The best order of 7 unequal screened charges in a linear harmonic trap

7 classical particles move on the x axis: 4 of kind A (charge q = 2, trap energy x² − 0.2x), 1 of kind B (charge q = 3, trap energy 1.5x²) and 2 of kind C (charge q = 3, trap energy 1.5x² − 1.5x). A pair at distance r adds qq′ exp(−r)/r. Find the order in the ground state, and enclose its energy E₀.

Bounds, including the cost of other orders, are rounded outwards (lower ones down, upper ones up), and the closest rival's energy down and its slack up. Percentages come from the printed bounds.

In a fixed order each pair energy is convex in x′ − x, so it lies above its tangent at trial positions, a constant force qq′ e⁻ʳ(1 + r)/r². The particles then decouple. With G the net force on one from the others and the linear term, minimizing kx²/2 − Gx, where k = q, gives E ≥ E_trial − Σ (kx − G)²/(2k) for that whole order. Take AABAACC at −2.505, −1.622, −0.761, 0.044, 0.743, 1.587, 2.668. For each later particle, a row gives the distance, the pair energy and the force on that particle.
A₁ | 0.883, 1.873343, 3.995 | 1.744, 0.601444, 0.946 | 2.549, 0.122652, 0.171 | 3.248, 0.047847, 0.063 | 4.092, 0.024495, 0.03 | 5.173, 0.006574, 0.008
A₂ | 0.861, 2.945917, 6.367 | 1.666, 0.453785, 0.726 | 2.365, 0.158899, 0.226 | 3.209, 0.075532, 0.099 | 4.29, 0.019168, 0.024
B₃ | 0.805, 3.332332, 7.472 | 1.504, 0.886593, 1.476 | 2.348, 0.366287, 0.522 | 3.429, 0.08509, 0.11
A₄ | 0.699, 2.844533, 6.914 | 1.543, 0.83113, 1.37 | 2.624, 0.165805, 0.229
A₅ | 0.844, 3.056781, 6.679 | 1.925, 0.454678, 0.691
C₆ | 1.081, 2.824519, 5.437
particle | G | kx | slack
A₁ | −5.013 | −5.01 | 2.3×10⁻⁶
A₂ | −3.247 | −3.244 | 2.3×10⁻⁶
B₃ | −2.267 | −2.283 | 4.3×10⁻⁵
A₄ | 0.056 | 0.088 | 0.00026
A₅ | 1.509 | 1.486 | 0.00013
C₆ | 4.763 | 4.761 | 6.7×10⁻⁷
C₇ | 7.999 | 8.004 | 4.2×10⁻⁶
The rows' pair energies sum to 2.676355 + 3.653301 + 4.670302 + 3.841468 + 3.511459 + 2.824519, and the trap adds 19.069265. The minimum for AABAACC is therefore in [40.24622, 40.24667].

trial for AABAACC | lower | upper | gap/E₀
equal spacing 0.9 from −2.7, matched to the equilibrium | 29 | 42 | 32%
equilibrium rounded to 0.1 | 38.8 | 40.4 | 4.0%
equilibrium rounded to 0.01 | 40.227 | 40.248 | 0.052%
equilibrium rounded to 0.001 | 40.24622 | 40.24667 | 0.0011%

The closest rival, ABAAACC, taken at −2.48, −1.474, −0.634, 0.061, 0.755, 1.597, 2.676, has the unbalanced forces 0.008, −0.017, 0.005, −0.002, 0.025, −0.02, −0.0005, so it can't go below its energy less its slack, 40.3119 − 0.0003 = 40.3116. Certifying all 105 orders at their equilibria, in interval arithmetic, took 0.2 s. The table has the lowest 14 and the highest two.
rank | order | spacings | E, at least
1 | AABAACC | 0.88, 0.86, 0.80, 0.70, 0.84, 1.08 | 40.24665
2 | ABAAACC | 1.01, 0.84, 0.70, 0.69, 0.84, 1.08 | 40.3119
3 | AAABACC | 0.88, 0.75, 0.81, 0.81, 0.85, 1.08 | 40.348
4 | BAAAACC | 0.94, 0.72, 0.69, 0.69, 0.84, 1.08 | 40.618
5 | AAAABCC | 0.88, 0.75, 0.70, 0.79, 0.97, 1.09 | 40.622
6 | AABACAC | 0.88, 0.86, 0.81, 0.81, 0.83, 0.96 | 40.833
7 | ABAACAC | 1.01, 0.84, 0.70, 0.81, 0.83, 0.96 | 40.890
8 | AAABCAC | 0.88, 0.75, 0.81, 0.93, 0.83, 0.97 | 40.967
9 | BAAACAC | 0.94, 0.73, 0.70, 0.81, 0.83, 0.96 | 41.192
10 | AABACCA | 0.89, 0.87, 0.81, 0.82, 0.96, 0.98 | 41.25
11 | ABAACCA | 1.01, 0.85, 0.70, 0.81, 0.96, 0.98 | 41.30
12 | AAABCCA | 0.88, 0.75, 0.81, 0.94, 0.96, 0.98 | 41.39
13 | AABCAAC | 0.89, 0.87, 0.93, 0.78, 0.73, 0.96 | 41.58
14 | BAAACCA | 0.94, 0.73, 0.70, 0.81, 0.95, 0.98 | 41.60
104 | CCAAABA | 1.02, 0.76, 0.65, 0.66, 0.80, 0.99 | 50.18
105 | CCAAAAB | 1.02, 0.76, 0.65, 0.66, 0.69, 0.89 | 50.99
The first equilibrium's energy is at most 40.24666. So 40.24665 ≤ E₀ ≤ 40.24666, and the ground state is AABAACC. Any other order costs at least 0.065 more, about 0.16% of E₀.